Barta's bound for the XY model on a polyhedron of 24 triangles and 2 hexagons

For 18 spins 1/2, H = Σ (−SᵢˣSⱼˣ − SᵢʸSⱼʸ) over 42 bonds: the path 1–2–…–18, 1–6, 1–13, 2–13, 2–17, 2–18, 3–18, 4–7, 4–8, 4–18, 5–7, 6–12, 6–13, 7–10, 7–12, 8–10, 8–16, 8–18, 9–16, 10–12, 11–14, 12–14, 13–17, 14–17, 15–17, 16–18. Bound the lowest energy E with total Sᶻ = 0, and the step from E to the lowest energy with Sᶻ = 1.

Bounds are rounded outwards (lower ones down, upper ones up) unless marked “about”, and the stars' minima are rounded down. Errors and the step's range come from the printed bounds.

Every exchange element is −1/2, though the graph has odd loops, so E ≥ min Hψ/ψ for any ψ > 0 on the 48,620 configurations with 9 spins down. If a counts antiparallel bonds, ψ = 1 has Hψ/ψ = −0.5a. As a is at most 30 and averages 42×2×9×9/(18×17) = 378/17, −15 ≤ E ≤ −11.117.

Take ψ = tᵃ with t = 1.09. Exchanging an antiparallel bond's spins adds −½t^(the change in a) to the diagonal energy. The worst configuration at each a:
a | configurations | down spins of the worst | Hψ/ψ
30 | 8 | {1,3,5,8,10,12,14,16,17} | −½(6t⁻¹ + 18t⁻² + 6t⁻³) ≥ −12.644
29 | 120 | {1,2,3,5,8,10,12,14,16} | −½(t + 2 + 9t⁻¹ + 10t⁻² + 5t⁻³ + 2t⁻⁴) ≥ −12.521
28 | 612 | {2,4,6,7,8,9,11,13,15} | −½(t² + 2t + 4 + 8t⁻¹ + 9t⁻² + 2t⁻³ + 2t⁻⁴) ≥ −12.622
27 | 1540 | {2,3,5,6,8,9,11,13,15} | −½(6t + 6 + 3t⁻¹ + 8t⁻² + 4t⁻³) ≥ −12.558
26 | 3318 | {1,2,4,7,8,9,12,14,15} | −½(t² + 6t + 6 + 8t⁻¹ + 3t⁻² + 2t⁻³) ≥ −12.569
25 | 5208 | {1,2,3,5,7,8,10,14,15} | −½(2t² + 9t + 5 + 5t⁻¹ + 3t⁻² + t⁻³) ≥ −12.536
24 | 6344 | {1,3,4,7,8,10,13,14,15} | −½(2t³ + 3t² + 6t + 8 + 4t⁻¹ + t⁻²) ≥ −12.603
23 | 6972 | {1,2,4,5,8,9,11,13,14} | −½(5t² + 10t + 7 + t⁻¹) ≥ −12.379
22 | 6744 | {2,3,6,7,9,10,12,13,15} | −½(6t³ + 6t² + 4t + 2 + 2t⁻¹ + 2t⁻²) ≥ −12.389
21 | 5428 | {1…5,9,10,11,15} | −½(6t³ + 4t² + 9t + 2) ≥ −12.167
20 | 4188 | {1…5,9,11,13,14} | −½(6t³ + 6t² + 6t + 2) ≥ −11.720
19 | 3072 | {2,3,6…10,12,13} | −½(t⁵ + 3t⁴ + 6t³ + 2t² + 3t + 2 + t⁻¹ + t⁻²) ≥ −11.475
18 | 2148 | {2,3,5,6,7,9,10,12,13} | −½(t⁵ + 3t⁴ + 7t³ + 3t² + t + 1 + t⁻¹ + t⁻²) ≥ −11.126
17 | 1320 | {1,2,3,6,7,8,10,12,13} | −½(t⁶ + 3t⁵ + t⁴ + 5t³ + 2t² + t + 2 + 2t⁻¹) ≥ −10.741
16 | 744 | {1,2,3,6,7,9,10,12,13} | −½(t⁶ + 4t⁵ + 2t⁴ + 4t³ + 3t² + 2t) ≥ −10.790
15 | 420 | {1,2,6…10,12,13} | −½(t⁶ + 3t⁵ + 4t⁴ + 6t³ + t²) ≥ −10.449
14 | 228 | {1,2,5,6,7,9,10,12,13} | −½(t⁶ + 4t⁵ + 3t⁴ + 3t³ + 2t² + t) ≥ −9.709
13 | 120 | {1,5…10,12,13} | −½(2t⁶ + 2t⁵ + 3t⁴ + 4t³ + t² + t) ≥ −9.063
12 | 80 | {1,2,5,6,7,10,11,12,13} | −½(2t⁶ + 4t⁵ + 2t⁴ + 2t³ + 2t²) ≥ −8.650
10 | 6 | {4…12} | −½(2t⁶ + 4t⁵ + 4t⁴) ≥ −7.578
So E ≥ −12.644. Raising t worsens the row a = 24, and lowering it a = 30. Numerically, those values of a hold 17% and 0.090% of the true state's weight.

For comparison, a star of d bonds with Sᶻ = m has its lowest level at −Δ/4 − ½√((d+1)²/4 + (Δ² − 1)m²) if |m| ≤ (d − 1)/2, where Δ = 0 is the zz coupling. Its polarized states, at Δd/4, lie higher. H is half the sum of the stars of 3, 5 and 6 bonds around every site, with the minima −4/4, −6/4 and −½√(3.5² − 1×0.5²), so E ≥ ½(−6×1 − 6×1.5 − 6×1.733) = −12.699.

The eigenvector certifies −11.66980 ≤ E ≤ −11.66979. Barta's and Rayleigh's bounds, each optimized, with parameters counted after symmetry and errors relative to that upper end:
  tᵃ (1 parameter, 0.1 s): −12.613 (8.1%) and −11.609 (0.52%)
  a factor per bond (5 parameters, 0.2 s): −12.411 (6.4%) and −11.627 (0.37%)
  + pairs at distance 2 (13 parameters, 0.4 s): −11.912 (2.1%) and −11.6667 (0.026%)
  + all pairs (18 parameters, 0.4 s): −11.828 (1.4%) and −11.66909 (0.0060%)
Rayleigh's best t is about 1.138, and at its unrounded value Barta's bound is about −13.2.

With 8 spins down, such functions give [−11.705, −11.53245]. So by them alone the step lies between −11.705 + 11.66909 = −0.03591 and −11.53245 + 11.828 = 0.29555, which doesn't even show its sign. That sector's eigenvector certifies [−11.53325, −11.53324], and the two eigenvectors narrow the difference to [0.13654, 0.13656].